Closed-walk bounds for the Γ-matrix Kitaev model on a four-coordinated hexagonal net, K = (3, 2, 2)

Spins 3/2, each with five anticommuting Hermitian matrices Γ that square to 1, sit on an infinite four-coordinated hexagonal net. Its 3D cell has six sites (A1 to A6), and A2(0,0,1) is A2 shifted by (0,0,1) cells. Each cell's twelve bonds form three symmetry classes:
class 1, K₁ = 3: A1–A2(0,0,1), A3–A4, A5–A6(0,0,1) (making dimers)
class 2, K₂ = 2: A1–A3, A1–A3(0,−1,0), A2–A5, A2–A5(1,0,0), A4–A6, A4–A6(1,1,0) (making chains)
class 3, K₃ = 2: A1–A2, A3–A4(0,0,1), A5–A6 (making dimers)
A site uses a different Γ for each of its bonds in H = Σ K ΓᵢΓⱼ. Bound the ground-state energy per site, e, without assuming a flux sector.

Bounds are rounded outwards (lower ones down, upper ones up). Gaps come from the printed bounds.

Kitaev's mapping turns H into free Majorana fermions with conserved bond signs uᵢⱼ = −uⱼᵢ = ±1. For the best signs, e = −⟨|ε|⟩/2, averaged over the eigenvalues ε of Mᵢⱼ = iKuᵢⱼ. Row sums show |ε| ≤ 9. The moments μₙ = ⟨εⁿ⟩ count closed walks, and odd loops cancel against their reverses. Let w₁, w₂, w₃, w₄ be the mean product of iu around these loops, from −1 (π flux) to 1:
w₁: A3–A4–A6–A5–A6(0,0,1)–A4(0,0,1), six hexagons a cell
w₂: A1–A2–A5–A6–A4–A3, six hexagons a cell
w₃: A1–A3–A4–A6–A5–A6(0,0,1)–A5(0,0,1)–A2(0,0,1), six octagons a cell
w₄: A1–A3–A4(0,0,1)–A3(0,0,1)–A1(0,0,1)–A3(0,−1,1)–A4(0,−1,1)–A3(0,−1,0), six octagons a cell
With ΣK² = 21 at A1,
  μ₂ = 21
  μ₄ = 753
  μ₆ = 31893 + 1728w₁ + 1152w₂
  μ₈ = 1469217 + 211968w₁ + 148992w₂ + 13824w₃ + 9216w₄
  μ₁₀ = 71250261 + 18253440w₁ + 13292160w₂ + 2090880w₃ + 1451520w₄ + 1217920v
where −1 ≤ v ≤ 1 averages the 114 further loops a cell that 10 steps can trace.

Cauchy–Schwarz gives e ≥ −√μ₂/2 ≥ −2.2913. An even polynomial that touches t = |ε| from above at 3 and 7 uses more:
  53361 + 9223t² − 137t⁴ + t⁶ − 42000t = (t − 3)²(t − 7)²(121 + 20t + t²) ≥ 0.
Averaging gives 42000⟨|ε|⟩ ≤ 175776 + 1728w₁ + 1152w₂, which is at most 178656, at w₁ = 1 and w₂ = 1. So e ≥ −1861/875 > −2.1269.

For a trial sector, take u = 1 along each bond as listed, but −1 on A1–A2(0,0,1), A5–A6(0,0,1), A2–A5(1,0,0), A3–A4(0,0,1), A1(0,1,0)–A2(0,1,1), A3(0,1,0)–A4(0,1,0), A5(0,1,0)–A6(0,1,1) and A4(0,1,0)–A6(0,1,0), repeated by (1,2,0), (1,0,0) and (0,0,1). Then w₁ = 1, w₂ = 1, w₃ = 1 and w₄ = 1, and this sector has μ₄ = 753 and μ₆ = 34773. Hölder's inequality gives e ≤ −√(μ₂³/μ₄)/2 ≤ −1.7534, and polynomials under |ε| of degree 8, 12 and 32 give −1.9560, −2.0126 and −2.0559. An uncertified band sum is −2.0633.

Any even polynomial above |ε| on [0, 9] bounds e from below once every loop is given its worst flux. A linear program picks one of each degree, and Sturm's theorem checks it. The last two columns describe the uncertified optimum, and like the gap they use the loop relations.
degree | loop types | e ≥ | with loop relations | relative gap to −2.0559 | touches at t | w₁, w₂, w₃, w₄
2 | 0 | −2.2913 | −2.2913 | 11% | 4.6 | –
4 | 0 | −2.1879 | −2.1879 | 6.4% | 4.0, 9.0 | –
6 | 2 | −2.1255 | −2.1255 | 3.4% | 3.2, 7.1 | 1, 1
8 | 4 | −2.1149 | −2.1073 | 2.5% | 2.9, 6.4, 9.0 | 1, 1, 1, 1
10 | 19 | −2.1065 | −2.0906 | 1.7% | 2.4, 5.4, 8.0 | 1, 1, 1, 1
12 | 71 | −2.1065 | −2.0852 | 1.4% | 2.2, 5.0, 7.6, 9.0 | 1, 1, 1, 1
14 | 405 | −2.1065 | −2.0780 | 1.1% | 1.9, 4.5, 6.7, 8.3 | 1, 1, 1, 1
Two loops of type 1 merge into one of type 4, whose sign is their product. That relation requires 2w₁ − w₄ ≤ 1. Without the relations, the optimum at degree 8 has w₁ = 1 and w₄ = −1, which makes the left side 3.

The best lower bound is the table's entry for degree 14 with loop relations, from a separate polynomial that isn't printed. So −2.0780 ≤ e ≤ −2.0559. At degree 14 with the loop relations, w₁ ≤ −0.2 would force e ≥ −2.0555, so over 40% of those hexagons have zero flux. The 0.0221 between the bounds is too wide for this energy argument to fix the sign of w₁, w₂ or w₃. Only w₁, w₂ and w₃ were tested in this way.